Local energies for Rydberg atoms with blockade on a graph of six sites and nine bonds

The bonds ⟨ij⟩ are 1–2, 1–3, 2–3, 2–4, 2–5, 2–6, 3–4, 3–5, 3–6. Each atom is 0 or 1 (excited, at energy δ), and bonded atoms are never both excited. Each allowed flip has amplitude −g. Enclose the lowest eigenvalue E₀ for
  (a) g = 3 on sites 2, 3 and 1 elsewhere; δ = −2 on sites 2, 3 and 4 elsewhere
  (b) g = 1; δ = −2
  (c) g = 1; δ = −4

Bounds are rounded outwards (lower ones down, upper ones up). Percentages come from the rounded numbers as printed.

(a) No off-diagonal element is positive, so by Perron–Frobenius some ground state is nonnegative and has every symmetry. Up to the site permutations (1 4 5 6), (1 4) and (2 3), the amplitudes (with their weights) are ψ₁ on 000000 (1), ψ₂ on 100000 (4), ψ₃ on 010000 (2), ψ₄ on 100100 (6), ψ₅ on 100110 (4), ψ₆ on 100111 (1). The weight w counts the configurations that share an amplitude. H is symmetric for the squared norm Σ wψ², and ⟨H⟩ = Σ wψ(Hψ)/Σ wψ². On the amplitudes, H acts as
  (Hψ)₁ = −4ψ₂ − 6ψ₃
  (Hψ)₂ = −ψ₁ + 4ψ₂ − 3ψ₄
  (Hψ)₃ = −3ψ₁ − 2ψ₃
  (Hψ)₄ = −2ψ₂ + 8ψ₄ − 2ψ₅
  (Hψ)₅ = −3ψ₄ + 12ψ₅ − ψ₆
  (Hψ)₆ = −4ψ₅ + 16ψ₆
The row sums are −10, 0, −5, 4, 8, 12, so E₀ ≥ −10 (Gershgorin).

For any positive ψ, the lowest level is a weighted average of the entry-by-entry ratios Hψ/ψ, as the overlap of ψ with that nonnegative ground state shows. So the least ratio is a lower bound (Barta), while ⟨H⟩ is an upper bound. ψ = (6, 1, 5, 1, 1, 1) gives Hψ = (−34, −5, −28, 4, 8, 12), with ratios of about −5.67, −5, −5.6, 4, 8, 12. The least gives E₀ ≥ −17/3 ≥ −5.6667, and ⟨H⟩ = (−204 − 20 − 280 + 24 + 32 + 12)/(36 + 4 + 50 + 6 + 4 + 1) = −436/101 ≤ −4.3168.

ψ = (79, 9, 67, 2, 1, 1) gives Hψ = (−438, −49, −371, −4, 5, 12), with ratios of about −5.54, −5.44, −5.54, −2, 5, 12. The least gives E₀ ≥ −438/79 ≥ −5.5444, and ⟨H⟩ = (−34602 − 1764 − 49714 − 48 + 20 + 12)/(6241 + 324 + 8978 + 24 + 4 + 1) ≤ −5.5288.

Hence −5.5444 ≤ E₀ ≤ −5.5288, a gap of 0.44% of the trial energy's depth below the best unsymmetrized configuration (at −2). Numerically (uncertified) E₀ ≈ −5.5340, so the lower bound has 67% of the slack.

(b) Now
  (Hψ)₁ = −4ψ₂ − 2ψ₃
  (Hψ)₂ = −ψ₁ − 2ψ₂ − 3ψ₄
  (Hψ)₃ = −ψ₁ − 2ψ₃
  (Hψ)₄ = −2ψ₂ − 4ψ₄ − 2ψ₅
  (Hψ)₅ = −3ψ₄ − 6ψ₅ − ψ₆
  (Hψ)₆ = −4ψ₅ − 8ψ₆
The row sums are −6, −6, −3, −8, −10, −12, so E₀ ≥ −12.

ψ = (1, 1, 1, 1, 2, 4) gives Hψ = (−6, −6, −3, −10, −19, −40), with ratios −6, −6, −3, −10, −9.5, −10. The least gives E₀ ≥ −10, and ⟨H⟩ = (−6 − 24 − 6 − 60 − 152 − 160)/(1 + 4 + 2 + 6 + 16 + 16) = −136/15 ≤ −9.0666.

ψ = (1, 1, 1, 2, 4, 9) gives Hψ = (−6, −9, −3, −18, −39, −88), with ratios of about −6, −9, −3, −9, −9.75, −9.78. The least gives E₀ ≥ −88/9 ≥ −9.7778, and ⟨H⟩ = (−6 − 36 − 6 − 216 − 624 − 792)/(1 + 4 + 2 + 24 + 64 + 81) = −105/11 ≤ −9.5454.

ψ = (3, 6, 1, 14, 33, 79) gives Hψ = (−26, −57, −5, −134, −319, −764), with ratios of about −8.67, −9.5, −5, −9.57, −9.67, −9.67. The least gives E₀ ≥ −764/79 ≥ −9.6709, and ⟨H⟩ = (−78 − 1368 − 10 − 11256 − 42108 − 60356)/(9 + 144 + 2 + 1176 + 4356 + 6241) = −4799/497 ≤ −9.6559.

Hence −9.6709 ≤ E₀ ≤ −9.6559, a gap of 0.91% of the trial energy's depth below the best unsymmetrized configuration (at −8). Numerically E₀ ≈ −9.6570, so the lower bound has 93% of the slack.

(c) Now
  (Hψ)₁ = −4ψ₂ − 2ψ₃
  (Hψ)₂ = −ψ₁ − 4ψ₂ − 3ψ₄
  (Hψ)₃ = −ψ₁ − 4ψ₃
  (Hψ)₄ = −2ψ₂ − 8ψ₄ − 2ψ₅
  (Hψ)₅ = −3ψ₄ − 12ψ₅ − ψ₆
  (Hψ)₆ = −4ψ₅ − 16ψ₆
The row sums are −6, −8, −5, −12, −16, −20, so E₀ ≥ −20.

ψ = (1, 1, 1, 1, 2, 6) gives Hψ = (−6, −8, −5, −14, −33, −104), with ratios of about −6, −8, −5, −14, −16.5, −17.33. The least gives E₀ ≥ −52/3 ≥ −17.3334, and ⟨H⟩ = (−6 − 32 − 10 − 84 − 264 − 624)/(1 + 4 + 2 + 6 + 16 + 36) = −204/13 ≤ −15.6923.

ψ = (1, 1, 1, 1, 3, 12) gives Hψ = (−6, −8, −5, −16, −51, −204), with ratios −6, −8, −5, −16, −17, −17. The least gives E₀ ≥ −17, and ⟨H⟩ = (−6 − 32 − 10 − 96 − 612 − 2448)/(1 + 4 + 2 + 6 + 36 + 144) = −3204/193 ≤ −16.6010.

ψ = (1, 2, 1, 5, 20, 84) gives Hψ = (−10, −24, −5, −84, −339, −1424), with ratios of about −10, −12, −5, −16.8, −16.95, −16.95. The least gives E₀ ≥ −356/21 ≥ −16.9524, and ⟨H⟩ = (−10 − 192 − 10 − 2520 − 27120 − 119616)/(1 + 16 + 2 + 150 + 1600 + 7056) ≤ −16.9368.

Hence −16.9524 ≤ E₀ ≤ −16.9368, a gap of 1.7% of the trial energy's depth below the best unsymmetrized configuration (at −16). Numerically E₀ ≈ −16.9443, so the lower bound has 52% of the slack.